Is the CCSD density matrix that of any state? The fulminate ion (CNO⁻) with C–N at 2.4 Å, (14e, 11o)

The model geometry is linear, with these bond lengths in Å: C–N 1.19; N–O 1.24. From there C–N is set to 2.4 Å, the pieces moving rigidly. H is the Coulomb Hamiltonian of 14 electrons in the 11 natural orbitals of a ¹A₁ CASSCF/cc-pVDZ solution, with 4 inner orbitals (4 a₁) kept full. This finite model is defined by its integrals in double precision, and its lower bounds say nothing about the continuum.

Orbitals (C2v labels; main atomic weights):
1 (a₁): σ(C–N, N–O); N 2s 52%, C 2s 31%
2 (a₁): mixed σ; C 2s 59%, O 2p 20%
3 (b₁), 4 (b₂): π(N–O); O 2p 70%, N 2p 30%
5 (a₁): mixed σ; N 2p 43%, O 2p 26%
6 (b₁), 7 (b₂): mixed π; C 2p 55%, N 2p 30%
8 (b₁), 9 (b₂): π*(C–N, N–O); C 2p 43%, N 2p 39%
10 (a₁): σ*(C–N); C 2p 75%, N 2s 10%
11 (a₁): σ*(C–N, N–O); N 2p 42%, O 2p 24%, C 2p 13%

The determinant Φ with occupations |22222220000⟩ lies at −166.6389 hartree. E is H's lowest singlet eigenvalue, in millihartree (mEh) from there, and −E will be called the correlation energy. Which positivity conditions do the CCSD moments break, and does that take the CCSD energy below E?

Energy bounds are rounded outwards (lower ones down, upper ones up), and the Hartree–Fock, MP2, CCSD and CCSD(T) energies towards E. The bounds' gaps, and the percentages that follow, come from the printed numbers.

⟨H⟩ is linear in the one- and two-electron density matrices (the moments), so its minimum under conditions that every state obeys is a lower bound, here certified in interval arithmetic. The minimizing moments are called the optimum. With annihilators a, occupations n = a†a and their total N, ⟨B†B⟩ ≥ 0 for any linear combination B of monomials aa (D), a†a† (Q) or a†a (G). For aaa (T1) or a†aa (T2), the three-electron terms cancel in ⟨B†B + BB†⟩ ≥ 0. The moments are spin-invariant, and obey the sum rules ⟨X(N − 14)⟩ = ⟨XS_z⟩ = 0 for X = 1 or a†a.

Full CI (8,412 ¹A₁ functions) gives a state Ψ with the leading weights |22222220000⟩ 0.460, |22222111100⟩ 0.137, |22222200200⟩ 0.134, |22222022000⟩ 0.134, |22222002200⟩ 0.058, |22112221100⟩ 0.0054. Another singlet lies only about 88 mEh higher, so an optimum may resemble a mixture of states more than Ψ. Ψ proves E ≤ −374.25 and is numerically exact, so a lower bound's gap to that is its own slack. MP2, CCSD (iterated from the CISD amplitudes) and CCSD(T) are floating-point values for the same H, on the restricted Hartree–Fock solution that Φ relaxes to. Its HOMO–LUMO gap is 0.30 hartree. In mEh from Φ, it lies at −131.11, MP2 at −239.10, CCSD at −350.13 and CCSD(T) at −529.92. Counted from Hartree–Fock, as is usual, the correlation energy would be only 243.14 mEh, and the shares of −E below would be 1.5 times as large.

The CCSD moments are symmetrized matrix elements between its left (Λ) and right states. They obey the sum rules and give its energy, but since the two states differ, squares need not be positive. Like the optima, they are uncertified. In this selection, n with no arrow counts both spins, and S is an orbital's spin.
rounded mean of | Ψ | CCSD | DQG+T1+T2 | DQG
n₁ | 1.986 | 1.989 | 1.986 | 1.976
n₂ | 1.977 | 1.978 | 1.974 | 1.964
n₃ | 1.974 | 1.989 | 1.963 | 1.958
n₄ | 1.974 | 2.002 | 1.963 | 1.958
n₅ | 1.954 | 1.966 | 1.950 | 1.937
n₆ | 1.433 | 1.671 | 1.422 | 1.411
n₇ | 1.433 | 1.759 | 1.422 | 1.411
n₈ | 0.593 | 0.349 | 0.607 | 0.615
n₉ | 0.593 | 0.235 | 0.607 | 0.615
n₁₀ | 0.051 | 0.035 | 0.070 | 0.109
n₁₁ | 0.032 | 0.026 | 0.036 | 0.046
a†₈↑a†₈↓a₆↓a₆↑ | −0.352 | −0.307 | −0.318 | −0.322
a†₁₀↑a†₁₀↓a₂↓a₂↑ | −0.058 | −0.060 | −0.061 | −0.063
a†₁₁↑a†₁₁↓a₅↓a₅↑ | −0.055 | −0.056 | −0.058 | −0.081
S₆·S₇ | −0.094 | −0.287 | −0.074 | −0.126
S₈·S₉ | −0.093 | −0.288 | −0.075 | −0.123

An eigenvalue is the least value of a condition's mean square over B with coefficients of norm 1. For the CCSD moments:
condition | eigenvalue | its operator B
D | −0.23 | 0.85 a₉↓a₉↑ − 0.37 a₈↓a₈↑ + 0.33 a₇↓a₇↑ − 0.12 a₁₀↓a₁₀↑ + …
Q | −0.23 | 0.85 a†₇↑a†₇↓ − 0.38 a†₆↑a†₆↓ + 0.32 a†₉↑a†₉↓ − 0.12 a†₄↑a†₄↓ + …
G | −0.53 | 0.48 a†₇↑a₉↑ + 0.48 a†₇↓a₉↓ + 0.42 a†₆↑a₈↑ + 0.42 a†₆↓a₈↓ + 0.16 n₉↑ + …
T1 | −0.49 | 0.64 a₉↓a₉↑a₆↑ + 0.50 a₉↑a₈↑a₇↓ + 0.33 a₉↓a₉↑a₈↑ − 0.25 a₉↓a₈↑a₇↑ − 0.25 a₈↓a₈↑a₆↑ + …
T2 | −0.81 | 0.51 a†₇↓a₉↓a₆↑ − 0.27 n₆↑a₈↑ + 0.27 a†₇↑a₉↑a₆↑ + 0.26 a†₆↓a₈↓a₆↑ − 0.24 a†₇↓a₉↑a₆↓ + …

CCSD violates D, for example on orbitals 7 [mixed π] and 9 [π*(C–N, N–O)]. Take B₁ = a₇↓a₇↑ and B₂ = a₉↓a₉↑.
rounded mean of | Ψ | CCSD
B₁†B₁ = n₇↑n₇↓ | 0.637 | 0.760
B₂†B₂ = n₉↑n₉↓ | 0.213 | −0.006
B₁†B₂ = a†₇↑a†₇↓a₉↓a₉↑ | −0.352 | −0.413
The last column's −0.006 for B₂ is already impossible, and the cross term makes it worse. For B = B₁ + 2B₂, ⟨B†B⟩ = 0.760 − 4×0.006 − 4×0.413 = −0.916, against 0.081 in Ψ.

CCSD violates Q, for example on orbitals 7 [mixed π] and 9 [π*(C–N, N–O)]. Take B₁ = a†₉↑a†₉↓ and B₂ = a†₇↑a†₇↓.
rounded mean of | Ψ | CCSD
B₁†B₁ = (1−n₉↑)(1−n₉↓) = 1 − n₉↑ − n₉↓ + n₉↑n₉↓ | 0.620 | 0.759
B₂†B₂ = (1−n₇↑)(1−n₇↓) = 1 − n₇↑ − n₇↓ + n₇↑n₇↓ | 0.204 | 0.001
B₁†B₂ = a₉↓a₉↑a†₇↑a†₇↓ = a†₇↑a†₇↓a₉↓a₉↑ | −0.352 | −0.413
In the last column the cross term's size exceeds the Cauchy–Schwarz limit √(0.759×0.001) = 0.028. For B = B₁ + 2B₂, ⟨B†B⟩ = 0.759 + 4×0.001 − 4×0.413 = −0.889, against 0.028 in Ψ.

CCSD violates G, for example on orbitals 6, 7 [mixed π]. Take B₁ = a†₆↑a₇↓ and B₂ = a†₇↑a₆↓.
rounded mean of | Ψ | CCSD
B₁†B₁ = (1−n₆↑)n₇↓ = n₇↓ − n₆↑n₇↓ | 0.151 | −0.007
B₂†B₂ = n₆↓(1−n₇↑) = n₆↓ − n₆↓n₇↑ | 0.151 | −0.051
B₁†B₂ = a†₇↓a₆↑a†₇↑a₆↓ = −a†₇↑a†₇↓a₆↓a₆↑ | −0.009 | −0.166
The last column's −0.051 for B₂ is already impossible, and the cross term makes it worse. For B = B₁ + B₂, ⟨B†B⟩ = −0.007 − 0.051 − 2×0.166 = −0.390, against 0.284 in Ψ.

CCSD violates T1, for example on orbitals 6, 7 [mixed π] and 9 [π*(C–N, N–O)]. Take B₁ = a₇↓a₇↑a₆↑ and B₂ = a₉↓a₉↑a₆↑ (braces are anticommutators).
rounded mean of | Ψ | CCSD
{B₁†, B₁} = n₆↑n₇↑n₇↓ + (1−n₆↑)(1−n₇↑)(1−n₇↓) = 1 − n₆↑ − n₇↑ − n₇↓ + n₆↑n₇↑ + n₆↑n₇↓ + n₇↑n₇↓ | 0.556 | 0.747
{B₂†, B₂} = n₆↑n₉↑n₉↓ + (1−n₆↑)(1−n₉↑)(1−n₉↓) | 0.288 | −0.033
{B₁†, B₂} = [n₆↑ + (1−n₆↑)]a†₇↑a†₇↓a₉↓a₉↑ = a†₇↑a†₇↓a₉↓a₉↑ | −0.352 | −0.413
The last column's −0.033 for B₂ is already impossible, and the cross term makes it worse. For B = B₁ + 2B₂, ⟨B†B + BB†⟩ = 0.747 − 4×0.033 − 4×0.413 = −1.037, against 0.300 in Ψ.

CCSD violates T2, for example on orbitals 6, 7 [mixed π] and 9 [π*(C–N, N–O)]. Take B₁ = a†₉↓a₇↑a₆↑ and B₂ = a†₇↓a₉↑a₆↑.
rounded mean of | Ψ | CCSD
{B₁†, B₁} = n₆↑n₇↑(1−n₉↓) + (1−n₆↑)(1−n₇↑)n₉↓ = n₉↓ + n₆↑n₇↑ − n₆↑n₉↓ − n₇↑n₉↓ | 0.550 | 0.749
{B₂†, B₂} = n₆↑(1−n₇↓)n₉↑ + (1−n₆↑)n₇↓(1−n₉↑) | 0.288 | −0.027
{B₁†, B₂} = −[n₆↑ + (1−n₆↑)]a†₇↑a†₇↓a₉↓a₉↑ = −a†₇↑a†₇↓a₉↓a₉↑ | 0.352 | 0.413
The last column's −0.027 for B₂ is already impossible, and the cross term makes it worse. For B = B₁ − 2B₂, ⟨B†B + BB†⟩ = 0.749 − 4×0.027 − 4×0.413 = −1.011, against 0.294 in Ψ.

The lower bounds L are:
conditions | L | gap over −E | seconds
DQ | −3093.18 | 727% | 1.1
DQG | −427.51 | 14% | 1.9
DQG+T1 | −417.90 | 12% | 5.1
DQG+T1+T2 | −393.45 | 5.1% | 49
Each comes with an identity ⟨H⟩ − L = a sum of squares, which holds for any moments that obey the sum rules. Split by condition, the certificates found give, in mEh:
certificate | moments | D | Q | G | T1 | T2 | rounding | ⟨H⟩ − L
DQ | Ψ | 106.65 | 2612.28 | – | – | – | 0.00 | 2718.93
DQ | CCSD | 90.33 | 2652.73 | – | – | – | −0.01 | 2743.05
DQG | Ψ | 2.31 | 11.97 | 38.98 | – | – | 0.00 | 53.26
DQG | CCSD | −0.27 | 15.41 | 62.24 | – | – | 0.00 | 77.38
DQG+T1 | Ψ | 0.00 | 7.15 | 27.46 | 9.04 | – | 0.00 | 43.65
DQG+T1 | CCSD | 0.00 | 14.60 | 55.97 | −2.80 | – | 0.00 | 67.77
DQG+T1+T2 | Ψ | 0.00 | 0.55 | 0.41 | 1.26 | 16.97 | 0.01 | 19.20
DQG+T1+T2 | CCSD | 0.00 | 2.20 | 7.98 | −3.13 | 36.28 | −0.01 | 43.32

CCSD is at least 24.12 mEh above E (about 6.4% of −E), although no state has its moments. DQG already shows that CCSD(T) is below E, and DQG+T1+T2 puts it at least 136.47 mEh below (about 36% of −E). MP2 is at least 135.15 mEh above E (about 36% of −E).